Bounds on ground-state correlations in the Hubbard model with correlated hopping on the dimerized chain at n = 1

Spin-½ electrons move on an infinite one-dimensional lattice with sites A and B in each cell. Each cell's bonds, with the far end's cell offset in brackets, are of two types:
  α (strong): A–B, with t = 1, κ = 0.6
  β (weak): B–A(1), with t = 0.5, κ = 0.3
Each site has two bonds.

  H = Σ_bonds [−t T_ij + κ(X_ij + X_ji)] + Σ_sites U d_i,

with T_ij = Σ_σ (c†_iσ c_jσ + h.c.), n_i = n_i↑ + n_i↓, d_i = n_i↑ n_i↓ and X_ij = Σ_σ (c†_iσ c_jσ + h.c.) n_i,−σ. Here U = 4. There is n = 1 electron per site, and e is the ground-state energy per site. What can be proved about ⟨d(A0)⟩ and ⟨S(B0)·S(A1)⟩, with S_i the spin at i, and about other local means, in any ground state averaged over the translations and point symmetries of H? Sites are named by position, so B1 is site B of cell 1.

Bounds and proved ranges are rounded outwards (lower ends down, upper ends up), and a tiny safety margin can shift even round values. Percentages and ratios come from the printed numbers.

Averaging also over spin rotations changes none of the means bounded here. The state's expectation values (moments) have the given density, and obey four more kinds of constraint. Minimizing and maximizing a mean over all symmetric moments that do so is a semidefinite program, whose dual certifies the range.

Positivity: ⟨O†O⟩ ≥ 0 for every O on one bond, and for all linear combinations of the following. Operators are taken from windows: those of radius 0 to 5, counted in bonds, around the site A0 hold 1, 3, 5, 7, 9 and 11 sites. The largest supplies c_i; b_i. That of radius 2 supplies S_i; {n_i, n_i²}; c_i c_i; c†_i c_j; c_i c_j; ñ_i c_j; S_i c_j; c†_i c_j c_j; S_i S_j; c†_i c_j c_k; S_i c_l. Here a pair i, j is a bond; a triple i, j, k is any three connected sites; l is two bonds from i; ñ_i = n_i − 1; b_iσ = (2n_i,−σ − 1)c_iσ. Adjoints and all spin components are included. Positivity is also imposed for all O on the sites A0 B0 A1. These involve 771 moments and give e ≥ −0.082956.

Energy: a ground state lies below every trial state. Uncorrelated sites, filled at random so as to minimize just the on-site terms, have energy 0. A Hartree–Fock state (local spins up to 0.49, hardly any net spin) gives e ≤ −0.049800. A matrix-product state of bond dimension 16 gives e ≤ −0.082734. So the moments' energy is held below −0.082734.

Stationarity: ⟨[H, O]⟩ = 0 for every number-conserving O. A search among O of low degree gave 14 independent equations with no new moments, raising the bound to −0.082949.

Stability: the state is a ground state of H − μN for some chemical potential μ, so ⟨O†[H − μN, O]⟩ ≥ 0. This is imposed for linear combinations of one-site operators from the window of radius 2. Since μ is unknown, they have to conserve N. For Hermitian O it is the sum rule ⟨[O, [H, O]]⟩ ≥ 0, and with Y_ij = Σ_σ (c†_iσ c_jσ + h.c.)(n_i,−σ − n_j,−σ)²:
  O = d(A1) gives −0.2⟨X(A1,B1)⟩ + 0.3⟨Y(A1,B1)⟩ − 0.1⟨X(B0,A1)⟩ + 0.15⟨Y(B0,A1)⟩ ≥ 0;
  O = n(A1) gives ⟨T(A1,B1)⟩ − 1.2⟨X(A1,B1)⟩ + 0.5⟨T(B0,A1)⟩ − 0.6⟨X(B0,A1)⟩ ≥ 0.

The table has the proved ranges as constraints are added, and then as some are weakened again.
constraints | ⟨d(A0)⟩ | ⟨S(B0)·S(A1)⟩ | seconds
single bonds and energy | 0.0031 to 0.0988 | −0.746 to 0.240 | <0.1
positivity and energy | 0.0175 to 0.0216 | −0.111 to −0.024 | 3
+ stationarity | 0.0192 to 0.0198 | −0.110 to −0.025 | 3
+ stability | 0.0192 to 0.0198 | −0.110 to −0.025 | 3
all four, with the mean-field ceiling −0.049800 | 0.0112 to 0.0339 | −0.690 to 0.239 | 3
no energy ceiling | 0.0000 to 0.5001 | −0.729 to 0.250 | 2
no energy ceiling and no stability | 0.0000 to 0.5001 | −0.729 to 0.250 | 2
For ⟨S(B0)·S(A1)⟩, stationarity narrows the range by 2.3%. With no ceiling it is 12 times as wide.

With all constraints, and P_ij = c†_i↑ c†_i↓ c_j↓ c_j↑ + h.c., the proved ranges are these, beside uncertified values.
mean | bonds apart | proved range | best trial state | mean field
⟨d(A0)⟩ | 0 | 0.0192 to 0.0198 | 0.0194 | 0.0124
⟨T(B0,A1)⟩ | 1 | 0.106 to 0.142 | 0.115 | 0.196
⟨T(A0,B0)⟩ | 1 | 0.728 to 0.747 | 0.742 | 0.398
⟨T(A0,A1)⟩ | 2 | −0.020 to −0.005 | −0.011 | 0.000
⟨T(A0,B1)⟩ | 3 | −0.065 to 0.003 | −0.027 | −0.004
⟨S(B0)·S(A1)⟩ | 1 | −0.110 to −0.025 | −0.046 | −0.241
⟨S(A0)·S(B0)⟩ | 1 | −0.718 to −0.693 | −0.713 | −0.253
⟨S(A0)·S(A1)⟩ | 2 | 0.023 to 0.086 | 0.043 | 0.238
⟨S(B0)·S(A2)⟩ | 3 | −0.110 to 0.083 | −0.004 | −0.238
⟨n(B0) n(A1)⟩ | 1 | 0.9966 to 0.9981 | 0.9975 | 0.9952
⟨n(A0) n(B0)⟩ | 1 | 0.9638 to 0.9649 | 0.9642 | 0.9802
⟨n(A0) n(A1)⟩ | 2 | 0.9986 to 1.0008 | 0.9998 | 1.0000
⟨n(A0) n(B1)⟩ | 3 | 0.9978 to 1.0022 | 1.0000 | 1.0000
⟨P(B0,A1)⟩ | 1 | 0.0020 to 0.0034 | 0.0025 | 0.0048
⟨P(A0,B0)⟩ | 1 | 0.0351 to 0.0362 | 0.0358 | 0.0198
⟨P(A0,A1)⟩ | 2 | −0.0014 to 0.0012 | −0.0001 | −0.0001

The sign of the spin correlation is antiferromagnetic for ⟨S(B0)·S(A1)⟩ and ⟨S(A0)·S(B0)⟩, and ferromagnetic for ⟨S(A0)·S(A1)⟩, and left open for ⟨S(B0)·S(A2)⟩. The ranges prove, for instance, ⟨T(A0,B0)⟩ > ⟨T(B0,A1)⟩, ⟨S(B0)·S(A1)⟩ > ⟨S(A0)·S(B0)⟩, ⟨n(B0) n(A1)⟩ > ⟨n(A0) n(B0)⟩ and ⟨P(A0,B0)⟩ > ⟨P(B0,A1)⟩. They exclude the mean-field value of 12 of these means. The energy itself is known to 0.26% of the 0.082734 gained over the uncorrelated sites: −0.082949 ≤ e ≤ −0.082734.